A rational local energy for a cosine potential between two walls

(a) A particle on 0 < θ < π, with ψ = 0 at both ends, has H = −d²/dθ² + V with V = −2 cos θ + cos 2θ (ħ²/2m = 1). E₀ is its lowest energy. Bound E₀ by Barta's inequality, with a polynomial factor in the positive function, and by a trial state.
(b) As in (a), with V = −2 cos θ + 2 cos 2θ.
(c) As in (a), with V = −2 cos θ + 4 cos 2θ.

Bounds are rounded outwards (lower ones down, upper ones up). Gaps and percentages come from the rounded numbers as printed.

(a) Writing ψ = f(θ) sin θ turns H into −∇² + V on f, where ∇²f = f″ + 2f′ cot θ, with weight sin²θ, and V gains the constant 1. With c = cos θ ∈ [−1, 1] and the constant 1 included, V = 2c² − 2c.

If f > 0 and U = Hf/f, the energy of any gf is ∫f²(g′² + Ug²) with the same weight, so E₀ ≥ inf U.

Take f = 1 + c/2. Then
  f′ = −(1/2) sin θ
  ∇²f = −3c/2
  U = (c³ + c² − c/2)/(1 + c/2)
  (c + 2)(U + 1/20) = 2c³ + 2c² − 19c/20 + 1/10 = (c − 1/5)²(2c + 197/80) + (27/80)(c − 1/15)² ≥ 0
so E₀ ≥ −1/20 = −0.05.

Upper bound, from that function. Averaging over the normalized measure, ⟨cⁿ⁺²⟩/⟨cⁿ⟩ = (n + 1)/(n + 4) and odd moments vanish, so ⟨c²⟩ = 1/4 and ⟨c⁴⟩ = 1/8. Then
  norm = ⟨c²/4 + c + 1⟩ = 1/16 + 1 = 17/16
  kinetic = ⟨−c²/4 + 1/4⟩ = −1/16 + 1/4 = 3/16
  potential = ⟨c⁴/2 + 3c³/2 − 2c⟩ = 1/16
and E₀ ≤ (3/16 + 1/16)/(17/16) = 4/17 < 0.236.

So −0.050 ≤ E₀ ≤ 0.236, a gap of 17% of the zero-point energy (1.73). Numerically (uncertified) E₀ ≈ 0.2269. On the same scale the lower bound misses it by 16%, and the upper by 0.53%.

(b) With c = cos θ ∈ [−1, 1] and the constant 1 included, V = 4c² − 2c − 1.

Take f = 1 + 2c/3. Then
  f′ = −(2/3) sin θ
  ∇²f = −2c
  U = (8c³/3 + 8c²/3 − 2c/3 − 1)/(1 + 2c/3)
  (2c + 3)(U + 1) = 8c³ + 8c² = 8c²(c + 1) ≥ 0
so E₀ ≥ −1.

Take f = 1 + c/4 − c²/4. Then
  f′ = (c/2 − 1/4) sin θ
  ∇²f = 2c² − 3c/4 − 1/2
  U = (−c⁴ + 3c³/2 + 7c²/4 − 3c/2 − 1/2)/(1 + c/4 − c²/4)
  (−c² + c + 4)(U + 496/675) = −4c⁴ + 6c³ + 4229c²/675 − 3554c/675 + 634/675 = (c − 1/3)²[(c + 1)(22/3 − 4c) + 28/25] + 323c²/675 ≥ 0
so E₀ ≥ −496/675 > −0.735.

Upper bound, from the last function. Averaging over the normalized measure, ⟨cⁿ⁺²⟩/⟨cⁿ⟩ = (n + 1)/(n + 4) and odd moments vanish, so ⟨c²⟩ = 1/4, ⟨c⁴⟩ = 1/8 and ⟨c⁶⟩ = 5/64. Then
  norm = ⟨c⁴/16 − c³/8 − 7c²/16 + c/2 + 1⟩ = 1/128 − 7/64 + 1 = 115/128
  kinetic = ⟨−c⁴/4 + c³/4 + 3c²/16 − c/4 + 1/16⟩ = −1/32 + 3/64 + 1/16 = 5/64
  potential = ⟨c⁶/4 − 5c⁵/8 − 25c⁴/16 + 3c³ + 55c²/16 − 5c/2 − 1⟩ = 5/256 − 25/128 + 55/64 − 1 = −81/256
and E₀ ≤ (5/64 − 81/256)/(115/128) = −61/230 < −0.265.

So −0.735 ≤ E₀ ≤ −0.265, a gap of 24% of the zero-point energy (1.95). Numerically (uncertified) E₀ ≈ −0.3031. On the same scale the lower bounds −1.000 and −0.735 miss it by 36% and 22%, and the upper by 2.0%.

(c) With c = cos θ ∈ [−1, 1] and the constant 1 included, V = 8c² − 2c − 3.

Take f = 1 + 2c/3. Then
  f′ = −(2/3) sin θ
  ∇²f = −2c
  U = (16c³/3 + 20c²/3 − 2c − 3)/(1 + 2c/3)
  (2c + 3)(U + 3) = 16c³ + 20c² = c²(16c + 20) ≥ 0
so E₀ ≥ −3.

Take f = 1 + c/8 − c²/2. Then
  f′ = (c − 1/8) sin θ
  ∇²f = 4c² − 3c/8 − 1
  U = (−4c⁴ + 2c³ + 21c²/4 − 2c − 2)/(1 + c/8 − c²/2)
  (−4c² + c + 8)(U + 9/4) = −32c⁴ + 16c³ + 33c² − 55c/4 + 2 = (c − 1/5)²[(c + 1)(176/5 − 32c) + 9/25] + (173c/500 + 361/625) ≥ 0
so E₀ ≥ −9/4 = −2.25.

Upper bound, from the last function. Averaging over the normalized measure, ⟨cⁿ⁺²⟩/⟨cⁿ⟩ = (n + 1)/(n + 4) and odd moments vanish, so ⟨c²⟩ = 1/4, ⟨c⁴⟩ = 1/8 and ⟨c⁶⟩ = 5/64. Then
  norm = ⟨c⁴/4 − c³/8 − 63c²/64 + c/4 + 1⟩ = 1/32 − 63/256 + 1 = 201/256
  kinetic = ⟨−c⁴ + c³/4 + 63c²/64 − c/4 + 1/64⟩ = −1/8 + 63/256 + 1/64 = 35/256
  potential = ⟨2c⁶ − 3c⁵/2 − 67c⁴/8 + 139c³/32 + 669c²/64 − 11c/4 − 3⟩ = 5/32 − 67/64 + 669/256 − 3 = −327/256
and E₀ ≤ (35/256 − 327/256)/(201/256) = −292/201 < −1.45.

So −2.25 ≤ E₀ ≤ −1.45, a gap of 31% of the zero-point energy (2.61). Numerically (uncertified) E₀ ≈ −1.519. On the same scale the lower bounds −3.00 and −2.25 miss it by 57% and 28%, and the upper by 2.6%.